Ground state of 4 logarithmic charges on the interval (−2, 3) beside 3 fixed charges

4 classical unit charges move on the interval (−2, 3), with the pair energy −ln|x − x′|. Each also has the energy U(x) = −5 ln|x + 2| − (1/2) ln|x| − 2 ln|x − 3|, from a charge 5 fixed at −2, a charge 1/2 fixed at 0 and a charge 2 fixed at 3. Find the lowest energy E₀, and how many charges lie on each side of 0.

Bounds, including the cost of any other n, are rounded outwards (lower ones down, upper ones up). Gaps come from the printed bounds.

With the order fixed, and the number n of charges left of 0, every term is convex, so the energy lies above its tangent plane and a stationary point is that sector's minimum. Following Stieltjes, let y = Π(x − x_i). The force on x_i from the other mobile charges is y″/(2y′), and must equal U′ = −5/(x + 2) − (1/2)/x − 2/(x − 3). So (x³ − x² − 6x)y″ + (15x² − 23x − 6)y′ vanishes at all 4 zeros of y, and is a multiple of y. The leading power fixes the factor as 72x + λ, with λ still free.

Moving 72xy to the left leaves a tridiagonal eigenvalue problem for λ:
1 ↦ −72x
x ↦ −57x² − 23x − 6
x² ↦ −40x³ − 48x² − 24x
x³ ↦ −21x⁴ − 75x³ − 54x²
x⁴ ↦ −104x⁴ − 96x³
The leading minors of λ minus this matrix, by the three-term recursion, are
λ
λ² + 23λ − 432
λ³ + 71λ² − 696λ − 20736
λ⁴ + 146λ³ + 2469λ² − 122616λ − 622080
λ⁵ + 250λ⁴ + 15637λ³ − 8976λ² − 11971008λ − 22892544

The last has 5 real roots. Each gives a y with a different n, as isolating its zeros in interval arithmetic shows, so every sector is covered. Σx and E use the unrounded zeros.
λ | Σx | zeros | n | E, at least
−146.797 | −2.038 | −1.077, −0.631, −0.275, −0.055 | 4 | −10.8245
−87.295 | 0.795 | −0.914, −0.418, −0.087, 2.215 | 3 | −19.7416
−38.254 | 3.131 | −0.705, −0.167, 1.605, 2.398 | 2 | −24.9515
−1.924 | 4.861 | −0.439, 0.994, 1.825, 2.481 | 1 | −27.169201
24.27 | 6.108 | 0.433, 1.211, 1.936, 2.527 | 0 | −27.1489
Each sector attains its E, so −27.169201 ≤ E₀ ≤ −27.169200, with n = 1. Any other n costs at least 0.020 more. For n = 1, y ≈ x⁴ − 4.861x³ + 6.480x² − 0.6333x − 1.975.

Cluster bounds, for comparison. Averaging over all subsets of m charges, E is 12/(m(m − 1)) times the mean energy of a subset in the weaker field tU, with t = (m − 1)/3. The same equation gives a subset's minimum. The last column is the gap per pair, relative to the unit coupling.
m | t | best positions | minimum | factor | lower bound | gap
2 | 1/3 | 0.666, 2.361 | −4.95841 | 6 | −29.751 | 43%
3 | 2/3 | 0.512, 1.585, 2.471 | −14.00107 | 2 | −28.003 | 14%